Weighted clusters for the SU(4) Heisenberg model on a 1/4-depleted diamond lattice, J = (0.8, 1, 0.2, 0.3)

SU(4) spins, each with four colours, sit on an infinite diamond lattice with 1/4 of its sites removed. Its 3D cell has six sites (A1 to A4, B1, B2), and B2(0,0,−1) is B2 shifted by (0,0,−1) cells. Each cell's nine bonds form four symmetry classes:
class 1, J₁ = 0.8: A1–A2, A3–A4 (making dimers)
class 2, J₂ = 1: B1–B2(0,0,−1) (making dimers)
class 3, J₃ = 0.2: A1–B2, A2–B1, A3–B1, A4–B2 (making three-site paths)
class 4, J₄ = 0.3: A1–A3(0,1,0), A2–A4(1,0,0) (making dimers)
H = Σ J Pᵢⱼ counts each bond once. Pᵢⱼ swaps two sites' colours. Bound the ground-state energy per site, e.

Bounds are rounded outwards (lower ones down, upper ones up). Unless stated otherwise, gaps and percentages come from the printed numbers.

Let p₁, p₂, p₃, p₄ be the means of ⟨P⟩ over each class. Then e = (4/15)p₁ + (1/6)p₂ + (2/15)p₃ + 0.1 p₄. The contents of Young diagrams with at most four rows show p₁ ≥ −1 on a bond, p₂ ≥ −1 on a bond, p₃ ≥ −1 on a bond and p₄ ≥ −1 on a bond. Multiplying by 4/15, 1/6, 2/15 and 0.1 and summing gives e ≥ −0.6667.

Any state bounds e from above. These repeat a unit along the given cell vectors, perhaps with commuting or disjoint gates on top, so that interval arithmetic can evaluate them on the infinite lattice.
optimized unit | repeated by | e ≤
six unentangled spins | (1,0,0) (0,1,0) (0,0,1) | 10⁻⁶
one 8-site and one 4-site cluster | (1,1,0) (1,−1,1) (0,0,1) | −0.4596
one 8-site and one 4-site cluster joined by five 2-site gates | (1,1,0) (1,−1,1) (0,0,1) | −0.4692

For Anderson's cluster bound, spread one cell's total couplings, 1.6 for p₁, 1 for p₂, 0.8 for p₃ and 0.6 for p₄, over the matching terms in a cluster, to make an operator W. Averaged over its symmetry copies, ⟨W⟩ = 6e in the ground state, so e ≥ λ/6 for its lowest eigenvalue λ. The weights can be tuned, and other terms added with weights that cancel over equivalent places, since neither changes that average. These are four of 20 clusters tried with tuned weights, each the best trade-off of bound and simplicity in its size range, except II, picked as a weaker contrast:
I, A1 with its three neighbours and three further sites: A1, A2, A3(0,1,0), B2, A4, A4(1,0,0), B1(0,0,1)
II, a class-3 bond with its four neighbours and one further site: A1, B2, A2, A3(0,1,0), A4, B1(0,0,1), A3(0,0,1)
III, A1 with its three neighbours and five further sites: A1, A2, A3(0,1,0), B2, A4, A4(0,1,0), A4(1,0,0), B1, B1(0,0,1)
IV, a class-1 bond with its four neighbours and four further sites: A1, A2, A3(0,1,0), A4(1,0,0), B1, B2, A3, A4, B1(0,0,1), B2(0,0,−1)

The table has certified lower bounds on e, with the number of free weights in brackets. The gap is from a row's best bound to the best trial state's energy, relative to 0.6359, that state's depth below the infinite-temperature energy 1/6.
cluster | sites | bonds by class | equal weights | tuned weights | added pair terms | added three-site terms | gap | seconds
I | 7 | 1+1+2+2 | −0.5924 | −0.5616 (2) | −0.5534 (4) | −0.5534 (7) | 13% | 0.5
II | 7 | 1+1+3+1 | −0.6150 | −0.5814 (2) | −0.5742 (4) | −0.5741 (8) | 16% | 0.5
III | 9 | 2+1+3+2 | −0.5703 | −0.5346 (4) | −0.5249 (11) | not run | 8.8% | 2
IV | 10 | 2+2+4+2 | −0.5628 | −0.5346 (2) | −0.5298 (5) | not run | 9.5% | 5
On III, tuned weights close 35% of the gap from −0.5703 and added pair terms 9.6%.

Number the sites of III from 1 to 9. Each row's terms share its weight evenly.
for | terms | equal weight | mean in a ground state of that W | tuned weight
p₁ | 1–2 | 0.8 | −0.914 | 1.18
p₁ | 3–6 | 0.8 | −0.985 | 0.42
p₂ | 4–9 | 1 | −0.994 | 1
p₃ | 1–4 | 4/15 | −0.093 | 0.54
p₃ | 2–8 | 4/15 | −0.913 | 0.2
p₃ | 4–5 | 4/15 | −0.971 | 0.06
p₄ | 1–3 | 0.3 | −0.339 | 0.43
p₄ | 2–7 | 0.3 | −0.931 | 0.17
Equal weights let p₃ be −0.971 on 4–5 but −0.093 on the equivalent 1–4. Tuning gives these two terms the weights 0.060 and 0.54, and both means become −0.548 in a mixture of the tuned W's lowest states. For the Young diagrams [3,3,2,1], [4,2,2,1], [4,3,1,1], [5,2,1,1], [3,2,2,2], W's lowest levels are −3.2075, −3.1937, −3.1655, −3.1558, −3.1461, and no other sector goes below the least of them. With these rounded weights, interval Cholesky factorization proves W ≥ −3.2076, so e ≥ −0.5346.

That optimum still tells apart operators that the lattice makes equivalent. Added terms equalize the sets (a), (b) and (c) in turn, each the best of up to four tried, using four of the seven further free weights.
set | added terms | mean just before its turn | weight
(a) | P on 3–4 | 0.384 | 0.025
(a) | P on 7–8 | −0.996 | −0.025
(b) | P on 1–6 | −0.090 | 0.145
(b) | P on 1–7 | −0.222 | −0.04
(b) | P on 2–3 | −0.262 | −0.105
(c) | P on 1–9 | −0.319 | 0.1
(c) | P on 5–9 | −0.630 | −0.1
The eight earlier weights are now 1.585, 0.015, 1, 0.384, 0.259, 0.157, 0.345, 0.255. With this rounding, W ≥ −3.1554, so e ≥ −0.5259, a gain of 0.0087. With unrounded weights, the three steps bring 40%, 30% and 30% of the gain. The table's −0.5249 comes from a separate certificate, with all eleven free weights tuned to seven decimals.

The best lower bound is the table's entry for III with added pair terms, whose certificate isn't printed. So −0.5249 ≤ e ≤ −0.4692, which is 0.4692 to 0.5249 below the unentangled state's 0.
uncertified mean | optimum of cluster III | best trial state | difference × coefficient in e
p₁ | −0.9556 | −0.9563 | −0.0002
p₂ | −0.9921 | −0.9853 | 0.0011
p₃ | −0.4884 | −0.0900 | 0.0531
p₄ | −0.3958 | −0.3799 | 0.0016
The last column adds up to 0.0556, which differs from cluster III's gap of 0.0557 owing to rounding.

Retuning cluster I, without added terms, at other values of J₄ gives these bounds, beside its uncertified means:
J₄ | e ≥ | p₁ | p₂ | p₃ | p₄
−0.3 | −0.5716 | −0.98 | −1.00 | −0.66 | 0.57
−0.1 | −0.5364 | −0.99 | −1.00 | −0.67 | 0.49
0.1 | −0.5276 | −0.99 | −0.99 | −0.65 | −0.33
0.5 | −0.6091 | −0.96 | −0.95 | −0.43 | −0.83
0.7 | −0.6684 | −0.95 | −0.95 | −0.30 | −0.93
1.1 | −0.7959 | −0.94 | −0.96 | −0.21 | −0.97
Used as a trial state at another J₄, the original ground state has energy e + ((1/3)p₄)(J₄ − 0.3), which can't be below that row's bound. Since e ≤ −0.4692, J₄ = −0.1 gives p₄ ≤ (−0.5364 + 0.4692)/(−2/15) ≤ 0.504.